Anticommutation bounds for the Ising–Dzyaloshinskii–Moriya model on an 8-site fragment of the body-centred cubic lattice

With Pauli matrices X, Y, Z on 8 sites, H is the sum of
−3ZᵢZⱼ + XᵢYⱼ − YᵢXⱼ on i–j = 1–3, 1–4, 2–5, 2–6, 3–5, 3–7, 4–5, 4–6, 4–7, 5–8, 6–8
Bound its lowest eigenvalue E₀.

Bounds, including those on the stars' eigenvalues, are rounded outwards (lower ones down, upper ones up). Percentages come from the printed bounds.

The 33 terms alone give E₀ ≥ −11×3 − 22×1 = −55. If strings P anticommute in pairs, (Σ cP)² = Σ c². Split H into such groups, and add up their minima:
  −3Z₁Z₃ − Y₃X₅ + X₃Y₇ ≥ −√11
  X₁Y₃ + X₃Y₅ − 3Z₃Z₇ ≥ −√11
  −Y₁X₃ − 3Z₃Z₅ − Y₃X₇ ≥ −√11
  −3Z₁Z₄ + X₄Y₆ − Y₄X₇ ≥ −√11
  X₁Y₄ − 3Z₄Z₅ + X₄Y₇ ≥ −√11
  −Y₁X₄ − Y₄X₅ − 3Z₄Z₇ ≥ −√11
  −3Z₂Z₅ + X₄Y₅ + X₅Y₈ ≥ −√11
  X₂Y₅ − Y₂X₆ ≥ −√2
  −Y₂X₅ − 3Z₅Z₈ ≥ −√10
  −3Z₂Z₆ − Y₄X₆ − Y₆X₈ ≥ −√11
  X₂Y₆ − 3Z₄Z₆ + X₆Y₈ ≥ −√11
  −Y₅X₈ − 3Z₆Z₈ ≥ −√10
So E₀ ≥ −9×√11 − √2 − 2×√10 ≥ −37.589.

Halving some terms between two groups does better:
  −3Z₁Z₃ − 0.5Y₃X₅ + X₃Y₇ ≥ −√10.25
  X₁Y₃ + X₃Y₅ − 3Z₃Z₇ ≥ −√11
  −Y₁X₃ − 3Z₃Z₅ − Y₃X₇ ≥ −√11
  −3Z₁Z₄ + 0.5X₄Y₅ − Y₄X₇ ≥ −√10.25
  X₁Y₄ − 1.5Z₄Z₆ + X₄Y₇ ≥ −√4.25
  −Y₁X₄ − Y₄X₅ − 3Z₄Z₇ ≥ −√11
  −3Z₂Z₅ + 0.5X₄Y₅ + X₅Y₈ ≥ −√10.25
  X₂Y₅ − 0.5Y₃X₅ − 3Z₅Z₈ ≥ −√10.25
  −Y₂X₅ − 3Z₄Z₅ − Y₅X₈ ≥ −√11
  −3Z₂Z₆ − Y₄X₆ − Y₆X₈ ≥ −√11
  X₂Y₆ − 1.5Z₄Z₆ + X₆Y₈ ≥ −√4.25
  −Y₂X₆ + X₄Y₆ − 3Z₆Z₈ ≥ −√11
So E₀ ≥ −4×√10.25 − 6×√11 − 2×√4.25 ≥ −36.830.

Or split H into stars, each with half of each of one site's bonds. Their lowest eigenvalues are at least −3.001 for {1,2,7,8}, −4.501 for {3,6} and −6.001 for {4,5}, so E₀ ≥ −33.008.

From above, take a stabilizer state with Z₁Z₃ = Z₁Z₄ = Z₂Z₅ = Z₂Z₆ = Z₃Z₅ = Z₃Z₇ = Z₅Z₈ = +1. Then Z₄Z₅ = Z₁Z₃·Z₁Z₄·Z₃Z₅ = +1, Z₄Z₆ = Z₁Z₃·Z₁Z₄·Z₂Z₅·Z₂Z₆·Z₃Z₅ = +1, Z₄Z₇ = Z₁Z₃·Z₁Z₄·Z₃Z₇ = +1 and Z₆Z₈ = Z₂Z₅·Z₂Z₆·Z₅Z₈ = +1. The other 22 terms average 0, as each anticommutes with one of these (X₁Y₃ with Z₁Z₄, Y₁X₃ with Z₁Z₄, X₁Y₄ with Z₁Z₃, Y₁X₄ with Z₁Z₃, X₂Y₅ with Z₂Z₆, Y₂X₅ with Z₂Z₆, X₂Y₆ with Z₂Z₅, Y₂X₆ with Z₂Z₅, …). So E₀ ≤ −11×3 = −33.

Diagonalization certifies −33.00001 ≤ E₀ ≤ −32.99999. Relative to that upper bound, the groups are 12% off, the stars 0.024% and the stabilizer state <0.001%. A moment bound minimizes ⟨H⟩ requiring only ⟨O†O⟩ ≥ 0, for O in the span of 1 and:
  the 24 single Paulis (84 moments after symmetry): no gain over −55
  the 33 terms, knowing only which anticommute (Lovász): E₀ ≥ −36.597, 11% off
  the terms, with their true products (348 moments): E₀ ≥ −33.0001, <0.001% off
  + all strings on a site or bond (651 moments, 0.2 s): E₀ ≥ −33.0001, <0.001% off
  + products of touching terms (2814 moments, 8 s): E₀ ≥ −33.0001, <0.001% off

Uncertified means of each type of term:
term | Lovász | last relaxation | a ground state
ZZ | 0.902 | 1.000 | 1.000
XY | −0.310 | 0.000 | 0.000
YX | 0.310 | 0.000 | 0.000